Order of two Bloch levels at Γ in a face-centred cubic lattice with space group F432

A particle in the infinite continuum has H = −∇² + V, with

V = 1.5 C₁ + 0.6 C₂ + 0.4 C₃
C₁ = cos x cos y cos z
C₂ = cos 2x + cos 2y + cos 2z
C₃ = sin 5x sin 3y sin z − sin 5x sin y sin 3z + cyclic

Lengths are in units of a/2π and energies of (2πħ/a)²/2m, for a cube of side a. Reciprocal vectors G = (h, j, l) have integer entries that are all even or all odd, and |G|² = h² + j² + l².

At Bloch vector k = (0, 0, 0), sector A is even under (x, y, z) → (−y, z, −x), and odd under (−x, z, y). Sector B is even under (x, z, −y), and odd under (−x, −z, −y). Bound their lowest levels, E_A and E_B, and Δ = E_B − E_A. “+ cyclic” adds the two images, under x → y → z → x, of all the terms before it in its sum.

Bounds are rounded outwards (lower ones down, upper ones up), and each term in a sum's upper bound is rounded up. Percentages, and bounds on Δ for this V, come from the printed numbers.

Term by term V ≥ −(1.5×1 + 0.6×3 + 0.4×6) = −5.7, and subdividing the cell proves V ≥ v = −1.81.

Sector A has symmetrized waves of kinetic energy 3, 11, 12, …, of which seven are needed.

function | kinetic energy t | mean square
f₁ = sin x sin y sin z | 3 | 1/8
f₂ = sin 3x sin y sin z + cyclic | 11 | 3/8
f₃ = sin 2x sin 2y sin 2z | 12 | 1/8
f₄ = cos 4x cos 2y − cos 4x cos 2z + cyclic | 20 | 3/2
f₅ = cos 6x cos 2y − cos 6x cos 2z + cyclic | 40 | 3/2
f₆ = cos 6x cos 4y − cos 6x cos 4z + cyclic | 52 | 3/2
f₇ = cos 6x cos 4y cos 2z − cos 6x cos 2y cos 4z + cyclic | 56 | 3/4

C₁f₁ = (1/8) f₃
C₂f₁ = −(3/2) f₁ + (1/2) f₂
C₃f₁ = (1/8) f₄ − (1/8) f₅ + (1/8) f₆ − (1/8) f₇
Vf₁ = −0.9 f₁ + 0.3 f₂ + 0.1875 f₃ + 0.05 f₄ − 0.05 f₅ + 0.05 f₆ − 0.05 f₇

So f₁ has energy θ = 3 − 0.9 = 2.1, and squared couplings (after normalization) w₂ = 0.3²×3 = 0.27, w₃ = 0.1875² = 9/256, w₄ = 0.05²×12 = 0.03, w₅ = 0.05²×12 = 0.03, w₆ = 0.05²×12 = 0.03 and w₇ = 0.05²×6 = 0.015. Orthogonal to f₁, H ≥ t + v ≥ 11 − 1.81 = 9.19. By the Schur complement, any E below 9.19 with Σ w/(t + v − E) ≤ θ − E is a lower bound. At E = 2.053 the sum is 0.27/7.137 + (9/256)/8.137 + 0.03/16.137 + 0.03/36.137 + 0.03/48.137 + 0.015/52.137 ≤ 0.0379 + 0.0044 + 0.0019 + 0.0009 + 0.0007 + 0.0003 = 0.0461, and θ − E = 0.047, so E_A ≥ 2.053. Temple's inequality, with variance Σw = 105/256 and the second level at least 9.19, gives 2.1 − (105/256)/7.09 ≥ 2.042. V averages −0.6 in f₂, so f₁ + u f₂ has energy (2.1 + 1.8 u + 31.2 u²)/(1 + 3 u²), and u = −0.036 gives E_A ≤ 2.068.

Sector B starts at t = 3, 4, 8, …, of which 15 are needed.

function | t | mean square
g₁ = sin x cos y cos z | 3 | 1/8
g₂ = sin 2x | 4 | 1/2
g₃ = sin 2x cos 2y + sin 2x cos 2z | 8 | 1/2
g₄ = sin 3x cos y cos z | 11 | 1/8
g₅ = sin x cos 3y cos z + sin x cos y cos 3z | 11 | 1/4
g₆ = sin 2x cos 2y cos 2z | 12 | 1/8
g₇ = sin 4y sin 2z − sin 2y sin 4z | 20 | 1/2
g₈ = cos 2x sin 4y sin 2z − cos 2x sin 2y sin 4z | 24 | 1/4
g₉ = cos 4x sin 4y sin 2z − cos 4x sin 2y sin 4z | 36 | 1/4
g₁₀ = sin 6y sin 2z − sin 2y sin 6z | 40 | 1/2
g₁₁ = cos 2x sin 6y sin 2z − cos 2x sin 2y sin 6z | 44 | 1/4
g₁₂ = sin 6y sin 4z − sin 4y sin 6z | 52 | 1/2
g₁₃ = cos 6x sin 4y sin 2z − cos 6x sin 2y sin 4z | 56 | 1/4
g₁₄ = cos 4x sin 6y sin 2z − cos 4x sin 2y sin 6z | 56 | 1/4
g₁₅ = cos 2x sin 6y sin 4z − cos 2x sin 4y sin 6z | 56 | 1/4

C₁g₁ = (1/8) g₂ + (1/8) g₃ + (1/8) g₆
C₂g₁ = (1/2) g₁ + (1/2) g₄ + (1/2) g₅
C₃g₁ = (1/8) g₇ − (1/4) g₈ + (1/4) g₉ + (1/8) g₁₀ − (1/4) g₁₁ + (1/8) g₁₂ − (1/8) g₁₃ + (1/8) g₁₄ − (1/8) g₁₅
Vg₁ = 0.3 g₁ + 0.1875 g₂ + 0.1875 g₃ + 0.3 g₄ + 0.3 g₅ + 0.1875 g₆ + 0.05 g₇ − 0.1 g₈ + 0.1 g₉ + 0.05 g₁₀ − 0.1 g₁₁ + 0.05 g₁₂ − 0.05 g₁₃ + 0.05 g₁₄ − 0.05 g₁₅

Here θ = 3 + 0.3 = 3.3, and w₂ = 0.1875²×4 = 0.140625, w₃ = 0.1875²×4 = 0.140625, w₄ = 0.3² = 0.09, w₅ = 0.3²×2 = 0.18, w₆ = 0.1875² = 9/256, w₇ = 0.05²×4 = 0.01, w₈ = 0.1²×2 = 0.02, w₉ = 0.1²×2 = 0.02, w₁₀ = 0.05²×4 = 0.01, w₁₁ = 0.1²×2 = 0.02, w₁₂ = 0.05²×4 = 0.01, w₁₃ = 0.05²×2 = 0.005, w₁₄ = 0.05²×2 = 0.005 and w₁₅ = 0.05²×2 = 0.005. E must stay below 4 − 1.81 = 2.19. At E = 2.06 the sum is 0.140625/0.13 + 0.140625/4.13 + 0.27/7.13 + (9/256)/8.13 + 0.01/16.13 + 0.02/20.13 + 0.02/32.13 + 0.01/36.13 + 0.02/40.13 + 0.01/48.13 + 0.015/52.13 ≤ 1.082 + 0.035 + 0.038 + 0.005 + 0.001 + 0.001 + 0.001 + 0.001 + 0.001 + 0.001 + 0.001 = 1.167, and θ − E = 1.24, so E_B ≥ 2.06. Temple fails, as 2.19 ≤ θ. V averages 0 in g₂, so g₁ + u g₂ has energy (3.3 + 1.5 u + 16 u²)/(1 + 4 u²), and u = −0.22 gives E_B ≤ 3.14.

So far −0.008 ≤ Δ ≤ 1.087, which leaves the order open. Now let P project on a sector's n functions of least kinetic energy, listed above or not. Ritz's upper bound ignores the rest. Schur's lower bound keeps the couplings to them, but lowers V to −1.81 among them. Aronszajn's lowers W = V + 1.81 ≥ 0 to WP(PWP)⁻¹PW, and also bounds the second level, which Temple's inequality needs.

sector | n | Ritz (upper) | Schur | Aronszajn | Temple | (upper − best lower)/splitting | time
A | 1 | 2.100 | 2.054 | 2.056 | 2.044 | 4.2% | 5 ms
A | 3 | 2.0648 | 2.0614 | 2.0614 | 2.0529 | 0.33% | 5 ms
A | 8 | 2.0633 | 2.0615 | 2.0615 | 2.0547 | 0.17% | 5 ms
A | 18 | 2.06190 | 2.06162 | 2.06162 | 2.06015 | 0.027% | 5 ms
A | 40 | 2.06163125 | 2.06163117 | 2.06163117 | 2.06163032 | 7.7×10⁻⁶% | 11 ms
B | 1 | 3.30 | 2.06 | 2.13 | −30.03 | 112% | 4 ms
B | 3 | 3.135 | 3.098 | 3.100 | 2.776 | 3.4% | 4 ms
B | 7 | 3.1113 | 3.1058 | 3.1059 | 2.9663 | 0.52% | 6 ms
B | 17 | 3.1085 | 3.1062 | 3.1062 | 3.0165 | 0.22% | 9 ms
B | 38 | 3.1074 | 3.1062 | 3.1062 | 3.0557 | 0.11% | 23 ms
B | 87 | 3.10632380 | 3.10632296 | 3.10632297 | 3.10624915 | 7.9×10⁻⁵% | 48 ms

Hence 1.04469172 ≤ Δ ≤ 1.04469263, and A is lower. Among all the levels at this k (uncertified), E_A is band 2 and E_B is shared by bands 6 to 8.

First-order perturbation theory gives Δ = 1.2. Second order gives 2.1 − 0.27/8 − (9/256)/9 − 0.03/17 − 0.03/37 − 0.03/49 − 0.015/53 ≈ 2.0589 for A, which is provably too low, by about 0.26% of |Δ|. For B it gives 3.3 − 0.140625/1 − 0.140625/5 − 0.27/8 − (9/256)/9 − 0.01/17 − 0.02/21 − 0.02/33 − 0.01/37 − 0.02/41 − 0.01/49 − 0.015/53 ≈ 3.0902, which is provably too low, by about 1.5% of |Δ|.

With λV in place of V, the two unrounded second-order sums predict Δ ≈ 1.2 λ − 0.1687 λ².

λ | predicted | certified Δ
−1 | −1.37 | [−1.37, −1.36]
0.25 | 0.289 | [0.289, 0.290]
0.5 | 0.558 | [0.558, 0.559]
1 | 1.03 | [1.04, 1.05]
2 | 1.73 | [1.86, 1.87]
4 | 2.10 | [3.16, 3.17]